Onsager's bound for 52 line charges in an anisotropic harmonic trap

52 classical line charges (or point vortices) move in a plane: 25 of kind A (charge q = 1), 25 of kind B (charge q = 2) and 2 of kind C (charge q = 6). A pair at distance r has the energy −qq′ ln r, and the trap gives each particle q(x² + 6y²)/2. Enclose the lowest energy E₀.

Bounds are rounded outwards (lower ones down, upper ones up). Gaps come from the printed bounds, and shares of the gap are rounded so that they add up.

Onsager's idea is to smear each charge over a disc of radius a. By Newton's theorem that can only lower the repulsions, and it adds the self-energy q²(1/8 − ½ ln a). The result is a charged fluid, whose energy is convex in its density, so it can't lie below the fluid's equilibrium.

The fluid. A uniform ellipse with charge Q = 87 and semi-axes X, Y has the inner field 2Q(x/X, y/Y)/(X + Y). To cancel the trap it needs X(X + Y) = 174 and Y(X + Y) = 29. So (X + Y)² = 203, X = 12.2124 and Y = 2.0354. Its energy is Q²[3/8 − ½ ln((X + Y)/2)] = 7569[3/8 − ¼ ln(203/4)] = −4592.3235.

Smearing also raises a particle's trap energy by (7/8)qa². The two costs are least at a² = (2/7)q, when the disc has the fluid's density, and then total q²(3/8 − ½ ln a). The table uses the unrounded a.
kind | a | cost each | cost in all
A | 0.5345 | 0.688191 | 17.2048
B | 0.7559 | 2.059616 | 51.4904
C | 1.3093 | 8.649031 | 17.2981
Subtracting 85.9933 gives E₀ ≥ −4678.317.

The best of 300 numerical descents gives −4678.317 ≤ E₀ ≤ −4677.701. Smearing adds 14.07 to each of its second moments Σqx², which the table compares with the fluid's.
axis | fluid's edge | farthest particle | fluid's moment | crystal's | smeared crystal's
x | 12.21 | 11.37 | 3244 | 3230 | 3244
y | 2.04 | 1.56 | 90.11 | 76.03 | 90.10

Overlapping discs account for 11.4% of the gap (uncertified, from unrounded values): 17 AA pairs within 1.07, the closest at 0.86 (1.5%); 47 AB pairs within 1.29, the closest at 1.10 (4.6%); 6 AC pairs within 1.84, the closest at 1.68 (0.8%); 18 BB pairs within 1.51, the closest at 1.27 (3.2%) and 6 BC pairs within 2.07, the closest at 1.87 (1.3%). The rest is the smeared crystal's energy above the fluid's. Relative to Σq² = 197, the gap is 0.31%. Other shapes, each at its best size, do no better:
smearing | lower bound | gap
hollow rings | −4687.9 | 5.2%
Gaussian clouds | −4682.12 | 2.2%
discs of one radius, 0.804 | −4687.65 | 5.1%